Two-dimensional Li₂⁵⁺ at a bond length of 0.2, odd in z: a lower bound from the local energy, built term by term

An electron moves in the xz plane around two fixed nuclei on the z axis: A, of charge 3, at z = −0.1, and B, of charge 3, at z = 0.1. Its distances are a from A and b from B. E is the lowest level that is odd in z. In atomic units, without the constant Coulomb energy between A and B,
  H = −∇²/2 + V, with V = −3/a − 3/b.
A large variational calculation gives E ≈ −12.7674 (computed), and the continuum for this symmetry starts at 0. The task is to prove a lower bound without a basis set.

The configurations are |a − b| ≤ 0.2 ≤ a + b. Let c = (a² + b² − 0.04)/(2ab), the cosine of the angle between the directions to A and B. Also z = (a² − b²)/0.4. The lowest state is unique and has no nodes beyond those that its symmetry forces, so it is χ times a function of a and b that is symmetric in a and b, where χ = z. As ∇²χ = 0, ∇²(χf) = χΔf, where Δf = ∇²f + 2∇χ·∇f/χ. Then
  |∇a|² = 1, |∇b|² = 1, ∇a·∇b = c, Δa = 1/(5az) + 3/a, Δb = 3/b − 1/(5bz).

The local energy of φ = χ exp(−S) is
  W = Hφ/φ = V + ΔS/2 − |∇S|²/2.
For any state ψ of this form, integration by parts gives ⟨ψ|H − W|ψ⟩ = ∫|∇ψ − ψ∇φ/φ|²/2 ≥ 0, so E ≥ inf W (Barta's inequality). Here S must be finite inside the region. It may have cusps, but no kink across a line, which would add a delta function to W. W is concave in the coefficients of S, so optimizing them is a convex problem with one constraint for each configuration, and only a few constraints are active. Adding a multiple of f to S changes W at the rate Δf/2 − ∇S·∇f. It can raise the best bound by at most its coefficient times the sum of these rates, weighted by the active constraints' Lagrange multipliers. Limits are for ε → 0⁺. Where W diverges, the constraint is that its leading coefficient is not negative, and the rates are those of that coefficient. The rates use the printed coefficients. Multipliers and optimized values are only computed. The multipliers add up to 1, apart from those where W diverges, and negligible ones are left out. “Proved” means that W ≥ the bound, with its denominators cleared, was verified rigorously for all configurations by Bernstein subdivision. Proved bounds are rounded down, and the gaps and their percentages come from the bounds and E as printed.

Start with S = α(a + b), for which
  W = α/(10az) − α/(10bz) + 3(α − 2)/(2a) + 3(α − 2)/(2b) − α² − α²c.
With α = 6, E ≥ −72 is proved, which leaves a gap of 59 to the computed E.
At the optimum, the active constraints are:
  (1) a = 1/ε + 0.2, b = 1/ε (far away, on the axis, on the side of B): W → −2α², multiplier 1
  (2) a = 0.2 + ε, b = ε (at B): εW → α/2 − 3, multiplier 48

Each new term comes from a scan of simple ones, with constants sized from the variational wave function. Every candidate in turn is added, with all the coefficients roughly optimized, and one is picked by how much of the gap it closes, with a penalty for a long Δf. The other candidates shown are sampled afterwards, favouring those that gain, but leaving out any that beat it or nearly tie. Pairs of the candidates shown are tried too, though some may be skipped. A pair is kept only if it looks clearly better than those tried that include the term picked and have no tiny coefficient. The search also tries dropping a term that it added earlier, or changing any constant in it. These tries are reported only when they are adopted.

Round 1. About 40 candidates are tried for a term βf, including these:
  f = 1/(a + b), Δf = −1/(ab(a + b)).
  f = ln(a² + b²), Δf = 16/(a² + b²) − 4a²/(a² + b²)² − 4b²/(a² + b²)² − 8abc/(a² + b²)².
  f = ln(0.1 + a² + b²), Δf = 16(11 + 50a² + 50b²)/(1 + 10a² + 10b²)².
  f = ab/(a + b), Δf = −(2 − 75a² + 75ab − 75b²)/(25ab(a + b)).
With all the coefficients optimized again:
  f | rates at (1), (2) | weighted sum | best β | bound
  1/(a + b) | 0, −13 | −620 | −0.14 | −20
  ln(a² + b²) | 0, 0 | 0 | no gain (meaning under about 1% of what is left to gain)
  ln(0.1 + a² + b²) | 0, 0 | 0 | no gain
  ab/(a + b) | −6, 0.5 | 18 | 1.9 | −43
Keep 1/(a + b), so that S = α(a + b) + β/(a + b).
With β = −0.14 and α = 3.2, E ≥ −20.5 is proved, which leaves a gap of 7.7.
At the optimum, the active constraints are:
  (1) a = 1/ε + 0.2, b = 1/ε (far away, on the axis, on the side of B): W → −2α², multiplier 0.56
  (2) a = 0.225, b = 0.025 (on the axis, on the side of B): W = −2α² + 64αβ − 512β² + 344α/9 − 3200β/9 − 400/3, multiplier 0.44
Constraint (2) lies on a = 0.2 + b, where
  W = 3(α − 2)/(2b) − α/(b(1 + 10b)) + 5α/((1 + 10b)(1 + 5b)) − 5β/((1 + 10b)(1 + 5b)(0.2 + 2b)²) + β/(b(1 + 10b)(0.2 + 2b)²) + 15(α − 2)/(2(1 + 5b)) − 15β/(2(1 + 5b)(0.2 + 2b)²) − 3β/(2b(0.2 + 2b)²) + 4β/(0.2 + 2b)³ − (2α − 2β/(0.2 + 2b)²)²/2.

Round 2. About 40 candidates are tried for a term γf, including these:
  f = ln(a² + b²).
  f = ln(0.3 + a) + ln(0.3 + b), Δf = 1/(5az(0.3 + a)) + 3/(a(0.3 + a)) − 1/(0.3 + a)² − 1/(5bz(0.3 + b)) + 3/(b(0.3 + b)) − 1/(0.3 + b)².
  f = (a − b)⁶, Δf = 6(a − b)⁵/(5az) + 6(a − b)⁵/(5bz) + 18(a − b)⁵/a − 18(a − b)⁵/b + 60(1 − c)(a − b)⁴.
  f = (a − b)⁴, Δf = 4(1 − 30a² + 60ab − 30b²)(a − b)²/(5ab).
  f = b/(1 + a) + a/(1 + b), Δf = −1/(5bz(1 + a)) + 3/(b(1 + a)) − b/(5az(1 + a)²) − 3b/(a(1 + a)²) − 2c/(1 + a)² + 2b/(1 + a)³ + 1/(5az(1 + b)) + 3/(a(1 + b)) + a/(5bz(1 + b)²) − 3a/(b(1 + b)²) − 2c/(1 + b)² + 2a/(1 + b)³.
With all the coefficients optimized again:
  f | rates at (1), (2) | weighted sum | best γ | bound
  ln(a² + b²) | 0, 2.4 | 1.1 | no gain
  ln(0.3 + a) + ln(0.3 + b) | 0, 45 | 20 | 0.55 | −13.4
  (a − b)⁶ | 0, −0.034 | −0.015 | −160 | −18.7
  (a − b)⁴ | 0, −0.57 | −0.25 | −11 | −18.2
  b/(1 + a) + a/(1 + b) | 0, 8.3 | 3.7 | 1.7 | −16.8
Keep ln(0.3 + a) + ln(0.3 + b), so that S = α(a + b) + β/(a + b) + γ(ln(0.3 + a) + ln(0.3 + b)).
With γ = 0.55, β = −0.09 and α = 2.19, E ≥ −13.44 is proved, which leaves a gap of 0.67.
At the optimum, the active constraints are:
  (1) a = 0.49, b = 0.29 (on the axis, on the side of B): multiplier 0.72
  (2) a = 0.204, b = 0.041 (on the side of B): multiplier 0.28

Round 3. About 40 candidates are tried for a term δf, including these:
  f = a/(0.1 + a) + b/(0.1 + b), Δf = 1/(5az(0.1 + a)) + 3/(a(0.1 + a)) − 1/(5z(0.1 + a)²) − 5/(0.1 + a)² + 2a/(0.1 + a)³ − 1/(5bz(0.1 + b)) + 3/(b(0.1 + b)) + 1/(5z(0.1 + b)²) − 5/(0.1 + b)² + 2b/(0.1 + b)³.
  f = ln(0.01 + (a − b)²), Δf = 8(3 − 5000a⁴ + 20000a³b − 30000a²b² + 20000ab³ − 5000b⁴)/(ab(1 + 100a² − 200ab + 100b²)²).
  f = (a − b)²/(0.03 + (a − b)²), Δf = 24(3 + 20a − 20b)(3 − 20a + 20b)/(ab(3 + 100a² − 200ab + 100b²)³).
  f = ln(0.05 + ab), Δf = −4(3 − 100a² + 40ab − 100b² − 1000a³b − 1000ab³)/(5ab(1 + 20ab)²).
  f = ab/(0.1 + ab), Δf = −2(3 − 100a² + 10ab − 100b²)/(5ab(1 + 10ab)³).
  f = (a − b)², Δf = 2a/(5bz) − 2b/(5az) + 16 − 6a/b − 6b/a − 4c.
One more from the sample is left out, because its weighted sum of rates is unreliable.
With all the coefficients optimized again:
  f | rates at (1), (2) | weighted sum | best δ | bound
  a/(0.1 + a) + b/(0.1 + b) | −4.3, −2.5 | −3.8 | −0.021 | −13.36
  ln(0.01 + (a − b)²) | −5.6, −15 | −8.2 | no gain
  (a − b)²/(0.03 + (a − b)²) | −1.7, −12 | −4.6 | no gain
  ln(0.05 + ab) | −12.3, 21.7 | −2.8 | −0.083 | −13.30
  ab/(0.1 + ab) | −5.61, 10.5 | −1.1 | −0.27 | −13.27
  (a − b)² | −0.28, 1.8 | 0.30 | 0.065 | −13.41
Some of their pairs, including the one that looked best, as δf + ηg:
  f | g | best δ, η | bound
  (a − b)²/(0.03 + (a − b)²) | ab/(0.1 + ab) | 0.0074, −0.31 | −13.19
  ln(0.01 + (a − b)²) | (a − b)²/(0.03 + (a − b)²) | 0.0078, −0.019 | −13.40
  a/(0.1 + a) + b/(0.1 + b) | ab/(0.1 + ab) | −0.027, −0.35 | −13.18
  ln(0.05 + ab) | (a − b)² | −0.33, −0.54 | −13.07
Keep ln(0.05 + ab) and (a − b)², so that S = α(a + b) + β/(a + b) + γ(ln(0.3 + a) + ln(0.3 + b)) + δ ln(0.05 + ab) + η(a − b)².
With η = −0.5, δ = −0.3, γ = 1.02, β = −0.0615 and α = 2.117, E ≥ −13.08 is proved, which leaves a gap of 0.31.
At the optimum, the active constraints are:
  (1) a = 0.56, b = 0.36 (on the axis, on the side of B): multiplier 0.57
  (2) a = 0.266, b = 0.066 (on the axis, on the side of B): multiplier 0.3
  (3) a = 0.1, b = 0.1 (between A and B, in the midplane): W = 10α − 250β + 25γ/4 − 100δ/3 + 12η − 60, multiplier 0.09
  (4) a = 0.221, b = 0.021 (on the axis, on the side of B): multiplier 0.04

Round 4. About 35 candidates are tried for a term ζf, including these:
  f = (a − b)⁴.
  f = (a − b)⁶.
  f = 1/(a² + b²), Δf = −8/(25(a² + b²)³).
  f = ln(0.3 + ab), Δf = −2(9 − 300a² + 20ab − 300b² − 500a³b − 500ab³)/(5ab(3 + 10ab)²).
One more from the sample is left out, because its weighted sum of rates is unreliable.
With all the coefficients optimized again:
  f | rates at (1), (2), (3), (4) | weighted sum | best ζ | bound
  (a − b)⁴ | −0.016, −0.18, 0, −0.69 | −0.091 | −2.9 | −12.89
  (a − b)⁶ | −0.00095, −0.011, 0, −0.041 | −0.0055 | −37 | −12.91
  1/(a² + b²) | 54, 620, −20000, 680 | −1600 | −0.00031 | −12.87
  ln(0.3 + ab) | −4.5, 6.8, −6.5, 19 | −0.35 | −0.25 | −12.98
Keep 1/(a² + b²), so that S = α(a + b) + β/(a + b) + γ(ln(0.3 + a) + ln(0.3 + b)) + δ ln(0.05 + ab) + η(a − b)² + ζ/(a² + b²).
With ζ = −0.0003, η = −0.61, δ = −0.27, γ = 0.977, β = −0.0616 and α = 2.077, E ≥ −12.872 is proved, which leaves a gap of 0.10.
At the optimum, the active constraints are:
  (1) a = 0.461, b = 0.265 (on the side of B): multiplier 0.467
  (2) a = 0.29, b = 0.29 (in the midplane): multiplier 0.39
  (3) a = 0.221, b = 0.021 (on the axis, on the side of B): multiplier 0.09
  (4) a = 0.173, b = 0.045 (on the side of B): multiplier 0.05
  (5) a = 0.3, b = 0.1 (on the axis, on the side of B): multiplier 0.003

Round 5. About 30 candidates are tried for a term κf, including these:
  f = a/(0.3 + a) + b/(0.3 + b), Δf = 1/(5az(0.3 + a)) + 3/(a(0.3 + a)) − 1/(5z(0.3 + a)²) − 5/(0.3 + a)² + 2a/(0.3 + a)³ − 1/(5bz(0.3 + b)) + 3/(b(0.3 + b)) + 1/(5z(0.3 + b)²) − 5/(0.3 + b)² + 2b/(0.3 + b)³.
  f = ln(0.1 + (a − b)²), Δf = 2(a − b)/(5az(0.1 + (a − b)²)) + 2(a − b)/(5bz(0.1 + (a − b)²)) + 6(a − b)/(a(0.1 + (a − b)²)) − 6(a − b)/(b(0.1 + (a − b)²)) + 4(1 − c)/(0.1 + (a − b)²) + 8(a − b)²(c − 1)/(0.1 + (a − b)²)².
  f = ab/(a + b).
  f = ab/(0.3 + ab), Δf = −6(9 − 300a² + 10ab − 300b²)/(5ab(3 + 10ab)³).
With all the coefficients optimized again:
  f | rates at (1), (2), (3), (4), (5) | weighted sum | best κ | bound
  a/(0.3 + a) + b/(0.3 + b) | −5.1, −5.5, 53, 5.9, −2.5 | 0.53 | 0.054 | −12.845
  ln(0.1 + (a − b)²) | −2.0, 14, −62, 54, −9.5 | 1.6 | 0.038 | −12.861
  ab/(a + b) | −1.09, −1.18, 15.6, −4.14, 0.624 | 0.23 | 0.080 | −12.854
  ab/(0.3 + ab) | −2.77, −1.82, 18.4, −0.575, 3.07 | −0.37 | −0.15 | −12.831
Keep ab/(0.3 + ab), so that S = α(a + b) + β/(a + b) + γ(ln(0.3 + a) + ln(0.3 + b)) + δ ln(0.05 + ab) + η(a − b)² + ζ/(a² + b²) + κab/(0.3 + ab).
With κ = −0.15, ζ = −0.0004, η = −0.66, δ = −0.222, γ = 0.892, β = −0.06314 and α = 2.2067, E ≥ −12.833 is proved, which leaves a gap of 0.066.

In all, S = 2.2067(a + b) − 0.06314/(a + b) + 0.892(ln(0.3 + a) + ln(0.3 + b)) − 0.222 ln(0.05 + ab) − 0.66(a − b)² − 0.0004/(a² + b²) − 0.15ab/(0.3 + ab)
gives E ≥ −12.833. The gap is 0.11% of the first one, and 0.51% of the binding energy. Optimized, all the terms give −12.831, and leaving out one that was added earlier would give:
  without 1/(a + b): −14.53
  without ln(0.3 + a) + ln(0.3 + b): −13.91
  without ln(0.05 + ab): −13.12
  without (a − b)²: −13.28
  without 1/(a² + b²): −13.03